Where Temple's bound loses for ¹Σ⁺, ³Σ⁺ and ³Π in BeLiH⁶⁺ (line, R = 0.6 bohr)

Two electrons move in the continuum around fixed nuclei: Be, Li and H lie on a line in that order, with spacing R, where R = 0.6. In atomic units Ĥ = h₁ + h₂ + 1/r₁₂, with h = −∇²/2 − 4/r_Be − 3/r_Li − 1/r_H. Energies omit the nuclear repulsion, 3/0.6 + 12/0.6 + 4/1.2 ≈ 28.333. The point group is C∞v, of whose rotations about the z axis only multiples of 45° are used to sort the states. In each of the sectors ¹Σ⁺ (totally symmetric), ³Σ⁺ and ³Π (transforming like x), the levels are E₀ ≤ E₁ ≤ …, with each multiplet counted once. How is a trial function's residual spread over kinetic energy, and what does weighting it gain?

Bounds are rounded outwards (lower ones and ρ down, upper ones up), and gaps and percentages come from the printed numbers. Gaps, w and w·m are rounded up, and shares of ‖r‖² down.

Certified lower bounds on the levels of h include −14.600 (1σ), −9.602 (2σ), −6.121 (1π), −5.277 (3σ), −4.282 (4σ), −3.601 (2π) and −2.987 (3π). Their sums bound the levels of Ĥ, as the repulsion is positive. Bazley's projection, 1/r₁₂ ≥ (Q r₁₂ Q)⁻¹ with Q spanned by the pairs of 37 orbitals, restores part of it:

sector | some low configurations without repulsion | Bazley's E₀ ≥ | Bazley's E₁ ≥
¹Σ⁺ | (1σ)² −29.200, 1σ 2σ −24.202, 1σ 3σ −19.877 | −27.104 | −22.221
³Σ⁺ | 1σ 2σ −24.202, 1σ 3σ −19.877, 1σ 4σ −18.882 | −22.904 | −18.963
³Π | 1σ 1π −20.721, 1σ 2π −18.201, 1σ 3π −17.587 | −19.584 | −17.416

For a normalized ψ of K symmetrized correlated Gaussians, λ = ⟨Ĥ⟩ is an upper bound and r = (Ĥ − λ)ψ is the residual. If λ < ρ ≤ E₁, then (Ĥ − E₀)(Ĥ − ρ) ≥ 0, which gives Temple's E₀ ≥ λ − ‖r‖²/(ρ − λ). Even with half its kinetic energy, h is certified to stay above −23. So with T the electrons' kinetic energy and any s > 0, Ĥ + c ≥ (T + s)/2 for c = 46 + s/2. Dividing the product by Ĥ + c discounts the residual's short wavelengths, and gives the weighted bound E₀ ≥ λ − μ(ρ + c)/(ρ − λ) for a certified μ ≥ 2⟨r|(T + s)⁻¹|r⟩. Both norms are rounded up far enough to cover the rounding of λ.

Both norms come from m(t) = ⟨r|exp(−tT)|r⟩, in which kinetic energies above about 1/t are damped: ‖r‖² = m(0), and μ must be at least 2∫exp(−st)m(t)dt over t > 0. That integrand is convex, so trapezoids overestimate it, and any μ ≥ Σ w·m will do. The weight w is exp(−st) times the lengths of the intervals beside t, with 2/s for the unbounded one. Each sector's first table has m for several bases, and that sum for the largest, all rounded up. Its second compares some smaller bases' gaps with their error, estimated by the height δ of their λ above the best one.

¹Σ⁺ has ρ = −22.221, s = 10 and c = 51:

t | m, K = 16 | m, K = 64 | m, K = 256 | w | w·m
0 | 34.2 | 6.54 | 1.20 | 2.00×10⁻⁷ | 2.40×10⁻⁷
2×10⁻⁷ | not computed | not computed | 0.148 | 1.00×10⁻⁶ | 1.48×10⁻⁷
1×10⁻⁶ | not computed | not computed | 0.0360 | 4.80×10⁻⁶ | 1.73×10⁻⁷
5×10⁻⁶ | not computed | 1.30 | 0.0101 | 1.90×10⁻⁵ | 1.92×10⁻⁷
2×10⁻⁵ | not computed | 0.611 | 0.00396 | 9.50×10⁻⁵ | 3.77×10⁻⁷
0.0001 | 9.25 | 0.216 | 0.00144 | 0.000480 | 6.92×10⁻⁷
0.0005 | 3.74 | 0.0643 | 0.000495 | 0.00190 | 9.41×10⁻⁷
0.002 | 1.31 | 0.0210 | 0.000168 | 0.00932 | 1.57×10⁻⁶
0.01 | 0.275 | 0.00426 | 3.01×10⁻⁵ | 0.0435 | 1.31×10⁻⁶
0.05 | 0.0411 | 0.000393 | 2.66×10⁻⁶ | 0.116 | 3.09×10⁻⁷
0.2 | 0.00426 | 4.21×10⁻⁵ | 2.47×10⁻⁷ | 0.0474 | 1.18×10⁻⁸

The sum is at most 5.97×10⁻⁶. With μ = 5.97×10⁻⁶ and λ = −26.9452661 the gap is 5.97×10⁻⁶·28.779/4.7242661 ≤ 0.0000364, against Temple's 1.20/4.7242661 ≤ 0.255. So E₀ ∈ [−26.9453025, −26.9452661].

K | λ | δ | ‖r‖² | μ | Temple gap/δ | weighted gap/δ
4 | −26.635 | 0.310 | 94.6 | 0.555 | 69 | 12
8 | −26.860 | 0.0853 | 68.2 | 0.186 | 172 | 14
16 | −26.926 | 0.0193 | 34.2 | 0.0441 | 377 | 14
32 | −26.9425 | 0.00277 | 18.5 | 0.00698 | 1415 | 15
64 | −26.94497 | 0.000296 | 6.54 | 0.000771 | 4677 | 16

³Σ⁺ has ρ = −18.963, s = 10 and c = 51:

t | m, K = 16 | m, K = 64 | m, K = 256 | w | w·m
0 | 44.0 | 7.60 | 1.24 | 1.00×10⁻⁶ | 1.24×10⁻⁶
1×10⁻⁶ | not computed | not computed | 0.0601 | 5.00×10⁻⁶ | 3.01×10⁻⁷
5×10⁻⁶ | not computed | not computed | 0.0174 | 1.90×10⁻⁵ | 3.31×10⁻⁷
2×10⁻⁵ | not computed | 0.848 | 0.00662 | 9.50×10⁻⁵ | 6.29×10⁻⁷
0.0001 | 15.8 | 0.291 | 0.00247 | 0.000480 | 1.19×10⁻⁶
0.0005 | 5.57 | 0.0878 | 0.000900 | 0.00190 | 1.71×10⁻⁶
0.002 | 2.01 | 0.0283 | 0.000347 | 0.00932 | 3.24×10⁻⁶
0.01 | 0.414 | 0.00595 | 7.65×10⁻⁵ | 0.0435 | 3.33×10⁻⁶
0.05 | 0.0484 | 0.000606 | 6.87×10⁻⁶ | 0.116 | 7.97×10⁻⁷
0.2 | 0.00576 | 6.32×10⁻⁵ | 5.01×10⁻⁷ | 0.0474 | 2.38×10⁻⁸

The sum is at most 1.28×10⁻⁵. With μ = 1.28×10⁻⁵ and λ = −22.868808 the gap is 1.28×10⁻⁵·32.037/3.905808 ≤ 0.000105, against Temple's 1.24/3.905808 ≤ 0.318. So E₀ ∈ [−22.868913, −22.868808].

K | λ | δ | ‖r‖² | μ | Temple gap/δ | weighted gap/δ
4 | −22.456 | 0.413 | 92.0 | 0.617 | 64 | 14
8 | −22.725 | 0.144 | 74.8 | 0.287 | 138 | 17
16 | −22.840 | 0.0288 | 44.0 | 0.0653 | 394 | 19
32 | −22.8642 | 0.00461 | 23.0 | 0.0108 | 1279 | 19
64 | −22.86839 | 0.000418 | 7.60 | 0.00114 | 4656 | 22

³Π has ρ = −17.416, s = 10 and c = 51 (its Gaussians also reach ³Φ, which Bazley's bound puts above −16.130):

t | m, K = 16 | m, K = 64 | m, K = 256 | w | w·m
0 | 19.2 | 4.38 | 1.40 | 5.00×10⁻⁶ | 7.00×10⁻⁶
5×10⁻⁶ | not computed | not computed | 0.0484 | 2.00×10⁻⁵ | 9.68×10⁻⁷
2×10⁻⁵ | not computed | 0.413 | 0.0220 | 9.50×10⁻⁵ | 2.09×10⁻⁶
0.0001 | 4.52 | 0.162 | 0.00858 | 0.000480 | 4.12×10⁻⁶
0.0005 | 1.41 | 0.0617 | 0.00311 | 0.00190 | 5.91×10⁻⁶
0.002 | 0.642 | 0.0222 | 0.00126 | 0.00932 | 1.18×10⁻⁵
0.01 | 0.218 | 0.00521 | 0.000317 | 0.0435 | 1.38×10⁻⁵
0.05 | 0.0298 | 0.000662 | 4.10×10⁻⁵ | 0.116 | 4.76×10⁻⁶
0.2 | 0.00342 | 7.39×10⁻⁵ | 4.28×10⁻⁶ | 0.0474 | 2.03×10⁻⁷

The sum is at most 5.07×10⁻⁵. With μ = 5.07×10⁻⁵ and λ = −19.552167 the gap is 5.07×10⁻⁵·33.584/2.136167 ≤ 0.000798, against Temple's 1.40/2.136167 ≤ 0.656. So E₀ ∈ [−19.552965, −19.552167].

K | λ | δ | ‖r‖² | μ | Temple gap/δ | weighted gap/δ
2 | −18.878 | 0.674 | 70.8 | 0.969 | 72 | 33
4 | −19.306 | 0.246 | 57.1 | 0.398 | 123 | 29
8 | −19.485 | 0.0672 | 34.0 | 0.118 | 245 | 29
16 | −19.539 | 0.0132 | 19.2 | 0.0259 | 685 | 31
32 | −19.5500 | 0.00217 | 9.85 | 0.00469 | 2127 | 34

At most 2.72 m(t) of ‖r‖² can lie at kinetic energies T < 1/t, so the rest lies higher. That share is shown for the largest basis, using a lower bound on its ‖r‖². The table also gives the factors by which the error and the two norms fall as K grows, and the enclosure's width relative to the ionization energy (the ion's ground energy, from a separate trial function, less this level's upper bound: −14.594 + 26.945 = 12.351 for ¹Σ⁺, −14.594 + 22.868 = 8.274 for ³Σ⁺, −14.594 + 19.552 = 4.958 for ³Π).

sector | share of ‖r‖² | K | δ falls by | μ by | ‖r‖² by | width | seconds for the largest basis
¹Σ⁺ | 1 − 2.72·0.0360/1.19 ≥ 91% at T > 1000000 | 16 → 64 | 65 | 57 | 5.2 | 0.00029% | 23
³Σ⁺ | 1 − 2.72·0.0601/1.23 ≥ 86% at T > 1000000 | 16 → 64 | 69 | 57 | 5.8 | 0.0013% | 20
³Π | 1 − 2.72·0.0484/1.39 ≥ 90% at T > 200000 | 8 → 32 | 31 | 25 | 3.5 | 0.016% | 32